An angle-dependent inverse-square term in three dimensions

(a) In polar coordinates in three dimensions, let K = −∇² − 1/r + V(θ)/r² with V = 3 + 4 cos θ + cos²θ (ħ²/2m = 1). Decide whether K is bounded below, and if so enclose its lowest energy E₀.
(b) As in (a), with V = 2 + 4 cos θ + 2 cos²θ.
(c) As in (a), with V = 1 + 4 cos θ + 16 cos²θ.

Bounds are rounded outwards (lower ones down, upper ones up). Gaps and percentages come from the rounded numbers as printed.

(a) Let Λ be the lowest level of the angular operator H = L² + V. The radial problem has Λ/r², so by Hardy's inequality K is bounded below if Λ > −1/4, and not if Λ < −1/4. The ground state of H has no node, so work among functions of θ alone. The angular Laplacian is Δψ = ψ″ + ψ′ cot θ, with weight sin θ. With c = cos θ ∈ [−1, 1], V = c² + 4c + 3.

For real W(θ), integrating ‖ψ′ + Wψ‖² by parts gives H = A†A + U, with A = d/dθ + W and U = V + div W − W², where div W = W′ + W cot θ. As A†A ≥ 0, Λ ≥ inf U, and a number lies under U if the difference can be written with no negative term. With W = (bc + a) sin θ, U = b²c⁴ + 2abc³ + (a² − b² + 3b + 1)c² + (−2ab + 2a + 4)c − a² − b + 3, and inf U is largest near a = −1.25 and b = −0.377. For W = (−3c/8 − 5/4) sin θ,
  div W = −9c²/8 − 5c/2 + 3/8 and W² = −9c⁴/64 − 15c³/16 − 91c²/64 + 15c/16 + 25/16
  U = 9c⁴/64 + 15c³/16 + 83c²/64 + 9c/16 + 29/16
  U − 111/64 = (c + 1/3)²(c + 1)(9c/64 + 45/64) + c²/64 ≥ 0
so Λ ≥ 111/64 = 1.734375.

Take ψ = 1 − 7c/5 + 3c²/5, so that ψ′ = (7/5 − 6c/5) sin θ. Averaging over the normalized measure, ⟨cⁿ⁺²⟩/⟨cⁿ⟩ = (n + 1)/(n + 3) and odd moments vanish, so ⟨c²⟩ = 1/3, ⟨c⁴⟩ = 1/5 and ⟨c⁶⟩ = 1/7. Then
  norm = ⟨9c⁴/25 − 42c³/25 + 79c²/25 − 14c/5 + 1⟩ = 9/125 + 79/75 + 1 = 797/375
  kinetic = ⟨−36c⁴/25 + 84c³/25 − 13c²/25 − 84c/25 + 49/25⟩ = −36/125 − 13/75 + 49/25 = 562/375
  potential = ⟨9c⁶/25 − 6c⁵/25 − 62c⁴/25 + 24c³/5 − 18c²/25 − 22c/5 + 3⟩ = 9/175 − 62/125 − 6/25 + 3 = 2026/875
and Λ ≤ (562/375 + 2026/875)/(797/375) = 10012/5579 < 1.794587.

So K is bounded below. Its Friedrichs extension has E₀ = −1/(1 + 2√(Λ + 1/4))², which increases with Λ: E₀ ≥ −1/(1 + 2√(127/64))² = −1/(1 + √127/4)² > −0.068624 and E₀ ≤ −1/(1 + 2√(45627/22316))² < −0.067123.

So −0.068624 ≤ E₀ ≤ −0.067123, a gap of 2.2% of the binding energy. Numerically (uncertified) E₀ ≈ −0.0671546. On the same scale the lower bound misses it by 2.2%, and the upper by 0.047%.

(b) With c = cos θ ∈ [−1, 1], V = 2c² + 4c + 2.

With W = (bc + a) sin θ, U = b²c⁴ + 2abc³ + (a² − b² + 3b + 2)c² + (−2ab + 2a + 4)c − a² − b + 2, and inf U is largest near a = −1.14 and b = −0.539. For W = (−c/2 − 11/10) sin θ,
  div W = −3c²/2 − 11c/5 + 1/2 and W² = −c⁴/4 − 11c³/10 − 24c²/25 + 11c/10 + 121/100
  U = c⁴/4 + 11c³/10 + 73c²/50 + 7c/10 + 129/100
  U − 737/625 = (c + 2/5)²[(c + 1)(c/4 + 13/20) + 1/25] + (1/100)(c + 1/5)² ≥ 0
so Λ ≥ 737/625 = 1.1792.

Take ψ = 1 − 7c/6 + c²/3, so that ψ′ = (7/6 − 2c/3) sin θ. Averaging over the normalized measure, ⟨cⁿ⁺²⟩/⟨cⁿ⟩ = (n + 1)/(n + 3) and odd moments vanish, so ⟨c²⟩ = 1/3, ⟨c⁴⟩ = 1/5 and ⟨c⁶⟩ = 1/7. Then
  norm = ⟨c⁴/9 − 7c³/9 + 73c²/36 − 7c/3 + 1⟩ = 1/45 + 73/108 + 1 = 917/540
  kinetic = ⟨−4c⁴/9 + 14c³/9 − 11c²/12 − 14c/9 + 49/36⟩ = −4/45 − 11/36 + 49/36 = 29/30
  potential = ⟨2c⁶/9 − 10c⁵/9 + 7c⁴/6 + 17c³/9 − 59c²/18 − 2c/3 + 2⟩ = 2/63 + 7/30 − 59/54 + 2 = 1108/945
and Λ ≤ (29/30 + 1108/945)/(917/540) = 8086/6419 < 1.25970.

So K is bounded below. Its Friedrichs extension has E₀ = −1/(1 + 2√(Λ + 1/4))², which increases with Λ: E₀ ≥ −1/(1 + 2√(3573/2500))² > −0.08697 and E₀ ≤ −1/(1 + 2√(38763/25676))² < −0.08365.

So −0.08697 ≤ E₀ ≤ −0.08365, a gap of 4.0% of the binding energy. Numerically (uncertified) E₀ ≈ −0.083788. On the same scale the lower bound misses it by 3.8%, and the upper by 0.16%.

(c) With c = cos θ ∈ [−1, 1], V = 16c² + 4c + 1.

With W = (bc + a) sin θ, U = b²c⁴ + 2abc³ + (a² − b² + 3b + 16)c² + (−2ab + 2a + 4)c − a² − b + 1, and inf U is largest near a = −0.546 and b = −3.00. For W = (−3c − 9/16) sin θ,
  div W = −9c² − 9c/8 + 3 and W² = −9c⁴ − 27c³/8 + 2223c²/256 + 27c/8 + 81/256
  U = 9c⁴ + 27c³/8 − 431c²/256 − c/2 + 943/256
  U − 7/2 = 9c⁴ + 27c³/8 − 431c²/256 − c/2 + 47/256 = 9(c² + 3c/16 − 1/8)² + (1/4)(c − 5/32)² + 151/4096 ≥ 0
so Λ ≥ 7/2 = 3.5.

Take ψ = 1 − c/4 − c², so that ψ′ = (2c + 1/4) sin θ. Averaging over the normalized measure, ⟨cⁿ⁺²⟩/⟨cⁿ⟩ = (n + 1)/(n + 3) and odd moments vanish, so ⟨c²⟩ = 1/3, ⟨c⁴⟩ = 1/5 and ⟨c⁶⟩ = 1/7. Then
  norm = ⟨c⁴ + c³/2 − 31c²/16 − c/2 + 1⟩ = 1/5 − 31/48 + 1 = 133/240
  kinetic = ⟨−4c⁴ − c³ + 63c²/16 + c + 1/16⟩ = −4/5 + 21/16 + 1/16 = 23/40
  potential = ⟨16c⁶ + 12c⁵ − 28c⁴ − 61c³/4 + 193c²/16 + 7c/2 + 1⟩ = 16/7 − 28/5 + 193/48 + 1 = 2867/1680
and Λ ≤ (23/40 + 2867/1680)/(133/240) = 3833/931 < 4.1171.

So K is bounded below. Its Friedrichs extension has E₀ = −1/(1 + 2√(Λ + 1/4))², which increases with Λ: E₀ ≥ −1/(1 + 2√(15/4))² = −1/(1 + √15)² > −0.0422 and E₀ ≤ −1/(1 + 2√(16263/3724))² < −0.0372.

So −0.0422 ≤ E₀ ≤ −0.0372, a gap of 13% of the binding energy. Numerically (uncertified) E₀ ≈ −0.03911. On the same scale the lower bound misses it by 7.9%, and the upper by 4.9%.